Two-electron density-matrix bounds for triplet ZrH⁺ at 2.6 Å, (4e, 7o)

The bond is stretched from 1.81 to 2.6 Å. H is the Coulomb Hamiltonian of 4 electrons in the 7 natural orbitals of a ³A₂ CASSCF/def2-SVP (core potential on Zr) solution, with 4 inner orbitals (2 a₁, 1 b₁, 1 b₂) kept full. This finite model is defined by its integrals in double precision, and its lower bounds say nothing about the continuum.

Orbitals (C2v labels; main atomic weights; outer means beyond the valence shells):
1 (a₁): σ; H 1s 59%, Zr 5s 24%
2 (a₁): σ on Zr; Zr 4d 71%, Zr 5s 28%
3 (a₂): Zr 4dδ
4 (a₁): σ*; Zr 5s 44%, H 1s 40%
5 (a₁): outer σ
6 (b₁), 7 (b₂): outer π

The determinant Φ with occupations |2110000⟩ and unpaired spins up lies at −46.7225 hartree. E is H's lowest triplet eigenvalue, in millihartree (mEh) from there, and −E will be called the correlation energy. How closely does each positivity condition bound E, and what does it forbid?

Energy bounds are rounded outwards (lower ones down, upper ones up). The gaps and percentages that follow come from the printed numbers, and are rounded up where marked ≤ and down where marked ≥.

⟨H⟩ is linear in the one- and two-electron density matrices (the moments), so its minimum under conditions that every state obeys is a lower bound, here certified in interval arithmetic. The minimizing moments are called the optimum. With annihilators a, occupations n = a†a and their total N, ⟨B†B⟩ ≥ 0 for any linear combination B of monomials aa (D), a†a† (Q) or a†a (G). For aaa (T1) or a†aa (T2), the three-electron terms cancel in ⟨B†B + BB†⟩ ≥ 0. With S_z = S = 1, the sum rules are ⟨X(N↑ − 3)⟩ = ⟨X(N↓ − 1)⟩ = ⟨XS₊⟩ = 0 for X = 1 or a†a. They fix 3 ↑↑, 3 ↑↓ and 0 ↓↓ electron pairs, and 6, 24 and 15 hole pairs. The 513 distinct moments fill blocks of these sizes.
operators | A₁ | A₂ | B₁ | B₂
D, Q, ΔS_z = 0 | 19 | 10 | 10 | 10
D, Q, ΔS_z = ±1 | 6 | 5 | 5 | 5
G, ΔS_z = 0 | 38 | 20 | 20 | 20
G, ΔS_z = ±1 | 19 | 10 | 10 | 10
T1, ΔS_z = ±1/2 | 39 | 36 | 36 | 36
T1, ΔS_z = ±3/2 | 5 | 10 | 10 | 10
T2, ΔS_z = ±1/2 | 145 | 115 | 115 | 115
T2, ΔS_z = ±3/2 | 39 | 36 | 36 | 36

H couples Φ by V = 130 mEh to a function with occupations |0112000⟩ that lies Δ = 392 above it, so those two alone reach about Δ/2 − √(V² + Δ²/4) = −39. Full CI (55 ³A₂ functions) gives a state Ψ with the leading weights |2110000⟩ 0.885, |0112000⟩ 0.077, |1111000⟩ 0.034, |0110200⟩ 0.0011, |0110020⟩ 0.00077, |0110002⟩ 0.00077 and occupations 1.805, 1.000, 1.000, 0.190, 0.002, 0.002, 0.002. Ψ proves E ≤ −48.7250 and is numerically exact, so a lower bound's gap to that is its own slack. Among cheaper upper bounds, CISD (30 functions) gives −48.7205 and CISDT (50 functions) gives −48.7250, with excitations counted by orbital occupations.

In the ladder, Pauli caps each spin orbital at one electron. An eigenvalue is the least value of a condition's mean square over B with coefficients of norm 1, and the last column has those below −10⁻⁵ of the next two conditions, at each optimum.
conditions | E ≥ | gap | gap over −E | seconds | eigenvalues
D | −507 | 458.275 | 941% | 0.2 | Q −1.0, G −2.3
D+Pauli | −306 | 257.275 | 528% | 0.2 | Q −0.57, G −1.5
DQ | −53.19 | 4.465 | 9.2% | 0.2 | G −0.044, T1 −0.049
DG | −48.7260 | 0.0010 | 0.0021% | 0.4 | Q −0.00001, T1 −0.00001
DQG | −48.7257 | 0.0007 | 0.0014% | 0.4 | –
DQG+T1 | −48.7254 | 0.0004 | 0.00082% | 0.7 | –
DQG+T2 | −48.7251 | 0.0001 | ≤ 0.00021% | 3.3 | –
DQG+T1+T2 | −48.7251 | 0.0001 | ≤ 0.00021% | 3.6 | –

The D+Pauli optimum violates Q, for example on orbitals 2 [σ on Zr] and 3 [Zr 4dδ]. For B = a†₂↑a†₃↑, B†B = (1−n₂↑)(1−n₃↑) = 1 − n₂↑ − n₃↑ + n₂↑n₃↑ has the rounded mean 0.000 in Ψ, but −0.486 in that optimum. In all, Q closes 98% of the D+Pauli gap. Imposing this inequality alone gives E ≥ −296, or 4.0% of the gain from Q. All of Q on these 2 orbitals gives E ≥ −276, or 12% of that gain.

The DQ optimum violates G, for example on orbitals 3 [Zr 4dδ] and 4 [σ*]. For B = a†₃↑a₄↓, B†B = (1−n₃↑)n₄↓ = n₄↓ − n₃↑n₄↓ has the rounded mean 0.000 in Ψ, but −0.012 in that optimum. In all, G closes 99.98% of the DQ gap. Imposing this inequality alone gives E ≥ −52.98, or 4.7% of the gain from G. All of G on these 2 orbitals gives E ≥ −52.93, or 5.8% of that gain.

The optima's moments, here and above, are uncertified. In this selection, n with no arrow counts both spins, and S is an orbital's spin.
rounded mean of | Ψ | DQG+T1+T2 | DQG+T1 | DQG | DQ
n₁ | 1.805 | 1.805 | 1.805 | 1.805 | 1.783
n₂ | 1.000 | 1.000 | 1.000 | 1.000 | 0.999
n₃ | 1.000 | 1.000 | 1.000 | 1.000 | 1.000
n₄ | 0.190 | 0.190 | 0.190 | 0.190 | 0.206
n₅ | 0.002 | 0.002 | 0.002 | 0.002 | 0.006
n₆, n₇ | 0.002 | 0.002 | 0.002 | 0.002 | 0.003
a†₄↑a†₄↓a₁↓a₁↑ | −0.262 | −0.262 | −0.262 | −0.262 | −0.254
a†₅↑a†₅↓a₁↓a₁↑ | −0.031 | −0.031 | −0.031 | −0.031 | −0.049
a†₆↑a†₆↓a₁↓a₁↑ | −0.026 | −0.026 | −0.026 | −0.026 | −0.037
S₂·S₃ | 0.248 | 0.248 | 0.248 | 0.248 | 0.242
S₁·S₂ | −0.013 | −0.013 | −0.013 | −0.013 | −0.009

So −48.7251 ≤ E ≤ −48.7250. CISD provably holds at least 48.7205/48.7257 ≥ 99.9% of the correlation energy by DQG, and 48.7205/48.7251 ≥ 99.9% by DQG+T1+T2.